How small can Th¹⁵⁺ be?

The thorium ion Th¹⁵⁺ has 75 electrons and a fixed nucleus, with H = Σᵢ(−½∇ᵢ² − 90/rᵢ) + W (continuum, nonrelativistic, atomic units), where W sums 1/rᵢⱼ over 2775 pairs. What do bounds on energies prove about ⟨Σrᵢ⟩, ⟨Σrᵢ²⟩ and ⟨Σ1/rᵢ²⟩ in an exact ground state, of energy E?

Bounds are rounded outwards (lower ones down, upper ones up), as are the two percentages that pin ⟨Σ1/rᵢ²⟩. The gap and percentages come from the printed numbers.

The Hartree–Fock determinant [Xe] 4f¹⁴ 5d⁷ ⁴F gives E ≤ −24294. So for an observable A and any number t, a lower bound L on H + tA gives, in the ground state, t⟨A⟩ ≥ L − E ≥ L + 24294. Smearing the 75 electrons to Gaussians of width s lowers their repulsion, and their difference from a screening charge (charges q shaped like exp(−r²/a²)) has a positive Coulomb energy. Dropping that square gives Onsager's inequality W ≥ Σᵢu(rᵢ) − D, with u(r) = maxₛ[Σq erf(r/√(a² + s²))/r − 1/(√(2π)s)] and D = ΣΣqq′/√(π(a² + a′²)). That leaves independent electrons, whose lowest levels we add up. At t = 0, (q, a) = (3.4, 0.022), (13.7, 0.081), (32.1, 0.24), (25.5, 0.6) gives D ≤ 8618.77 (the unrounded sum of self-energies near 210, 924, 1713, 432 and cross terms near 626, 511, 163, 1959, 651, 1429). At a few radii, with one term for each Gaussian and the smeared electron's self-energy last, adding the terms as rounded:

r | best s | u(r) | screened charge 90 − ru
0.01 | 0.012 | 145 + 188 + 151 + 48 − 33 = 499 | 85.0
0.03 | 0.017 | 99 + 179 + 150 + 48 − 23 = 453 | 76.4
0.1 | 0.036 | 34.0 + 121.8 + 141.2 + 47.4 − 11.1 = 333.3 | 56.7
0.3 | 0.084 | 11.3 + 45.7 + 96.8 + 43.9 − 4.7 = 193.0 | 32.1
1 | 0.32 | 3.40 + 13.70 + 32.09 + 24.54 − 1.25 = 72.48 | 17.5

Lower bounds on the filled levels of −½∇² − 90/r + u are 1s² −3567.10, 2s² −629.76, 2p⁶ −611.10, 3s² −167.05, 3p⁶ −157.53, 3d¹⁰ −139.27, 4s² −50.15, 4p⁶ −45.69, 4d¹⁰ −37.25, 4f¹⁴ −25.54, 5s² −18.53, 5p⁶ −16.73, 5d⁷ −13.50, so E ≥ −16068.74 − 8618.77 ≥ −24688. That gap, 394 or 1.6% of the upper bound's size, gets divided by t, so t can't be small, while a large t distorts the atom.

The virial theorem puts the kinetic energy at T ≤ 24688. Hardy's inequality gives ⟨Σ1/rᵢ²⟩ ≤ 8T ≤ 197504. Filling oscillator shells, 2 × 1.5 + 6 × 2.5 + 12 × 3.5 + 20 × 4.5 + 30 × 5.5 + 5 × 6.5 = 347.5, gives ⟨Σrᵢ²⟩ ≥ 347.5²/2T ≥ 2.4. Filling hydrogenic ones gives ⟨Σ1/rᵢ⟩ ≤ 2√((2/2 + 8/8 + 18/18 + 32/32 + 15/50)T) ≤ 652, so ⟨Σrᵢ⟩ ≥ 75²/652 ≥ 8.6. Adding tA to the one-electron potential, and refitting the screening, gives, around the best t:

A | t | L | ⟨A⟩
Σ1/rᵢ² | −0.015 | −25380 | ≤ 72400
Σ1/rᵢ² | −0.03 | −26178 | ≤ 62800
Σ1/rᵢ² | −0.07 | −29188 | ≤ 69915
Σ1/rᵢ² | 0.03 | −23535 | ≥ 25300
Σ1/rᵢ² | 0.07 | −22319 | ≥ 28214
Σ1/rᵢ² | 0.15 | −20526 | ≥ 25120
Σrᵢ | 100 | −22372 | ≥ 19.2
Σrᵢ | 200 | −20353 | ≥ 19.7
Σrᵢ | 500 | −15225 | ≥ 18.1
Σrᵢ² | 100 | −23621 | ≥ 6.7
Σrᵢ² | 200 | −22821 | ≥ 7.3
Σrᵢ² | 500 | −21089 | ≥ 6.4

With the term 200r², (q, a) = (1.9, 0.017), (7.3, 0.051), (16.7, 0.13), (48.6, 0.31) gives D ≤ 10280.58 and, per electron, the lower bounds 1s² −3527.53, 2s² −592.45, 2p⁶ −573.25, 3s² −131.05, 3p⁶ −121.57, 3d¹⁰ −103.44, 4s² −5.33, 4p⁶ −1.08, 4d¹⁰ 6.65, 4f¹⁴ 16.16, 5s² 56.16, 5p⁶ 58.14, 5d⁷ 61.23, so H + tA ≥ −12540.01 − 10280.58 ≥ −22821. Hence ⟨Σrᵢ²⟩ ≥ (−22821 + 24294)/200 ≥ 7.3.

With the term 200r, (q, a) = (2.5, 0.019), (9.8, 0.061), (26.8, 0.17), (35.8, 0.35) gives D ≤ 10605.96 and, per electron, the lower bounds 1s² −3509.78, 2s² −568.79, 2p⁶ −550.77, 3s² −97.78, 3p⁶ −89.12, 3d¹⁰ −72.91, 4s² 37.74, 4p⁶ 41.66, 4d¹⁰ 48.63, 4f¹⁴ 56.88, 5s² 101.52, 5p⁶ 103.35, 5d⁷ 106.20, so H + tA ≥ −9746.54 − 10605.96 ≥ −20353. Hence ⟨Σrᵢ⟩ ≥ (−20353 + 24294)/200 ≥ 19.7.

The term −0.03/r² lowers the effective l of s states to √(¼ − 0.06) − ½ = −0.064. Then (q, a) = (3.2, 0.02), (13.1, 0.076), (31.6, 0.23), (26.8, 0.58) gives D ≤ 8731.15 and, per electron, the lower bounds 1s² −4126.67, 2s² −687.55, 2p⁶ −625.44, 3s² −179.73, 3p⁶ −160.23, 3d¹⁰ −140.04, 4s² −53.36, 4p⁶ −46.20, 4d¹⁰ −37.23, 4f¹⁴ −25.30, 5s² −19.34, 5p⁶ −16.80, 5d⁷ −13.43, so H + tA ≥ −17446.23 − 8731.15 ≥ −26178. Hence ⟨Σ1/rᵢ²⟩ ≤ (−26178 + 24294)/(−0.03) ≤ 62800.

For comparison, per electron in the determinant's (not canonical) orbitals:

subshell | ⟨1/r²⟩ | ⟨r⟩ | ⟨r²⟩
1s | 16034 | 0.0168 | 0.000377
2s | 1815 | 0.0703 | 0.00579
2p | 607 | 0.0593 | 0.00426
3s | 424 | 0.175 | 0.0350
3p | 142 | 0.166 | 0.0320
3d | 83.2 | 0.144 | 0.0242
4s | 114 | 0.375 | 0.158
4p | 38.1 | 0.375 | 0.159
4d | 21.3 | 0.372 | 0.159
4f | 13.0 | 0.361 | 0.152
5s | 29.9 | 0.767 | 0.653
5p | 9.85 | 0.795 | 0.705
5d | 5.13 | 0.863 | 0.835
sum over all 75 | 42878 | 27.4 | 16.9

So ⟨Σ1/rᵢ²⟩, of which 1s supplies 75%, is pinned between 65% and 147% of the determinant's value. The bound on ⟨Σrᵢ⟩ reaches 72% (from T alone, 31%), and that on ⟨Σrᵢ²⟩, of which 5d supplies 35%, reaches 43% (from T alone, 14%). Neither gets an upper bound, since for t < 0 the energy is unbounded below.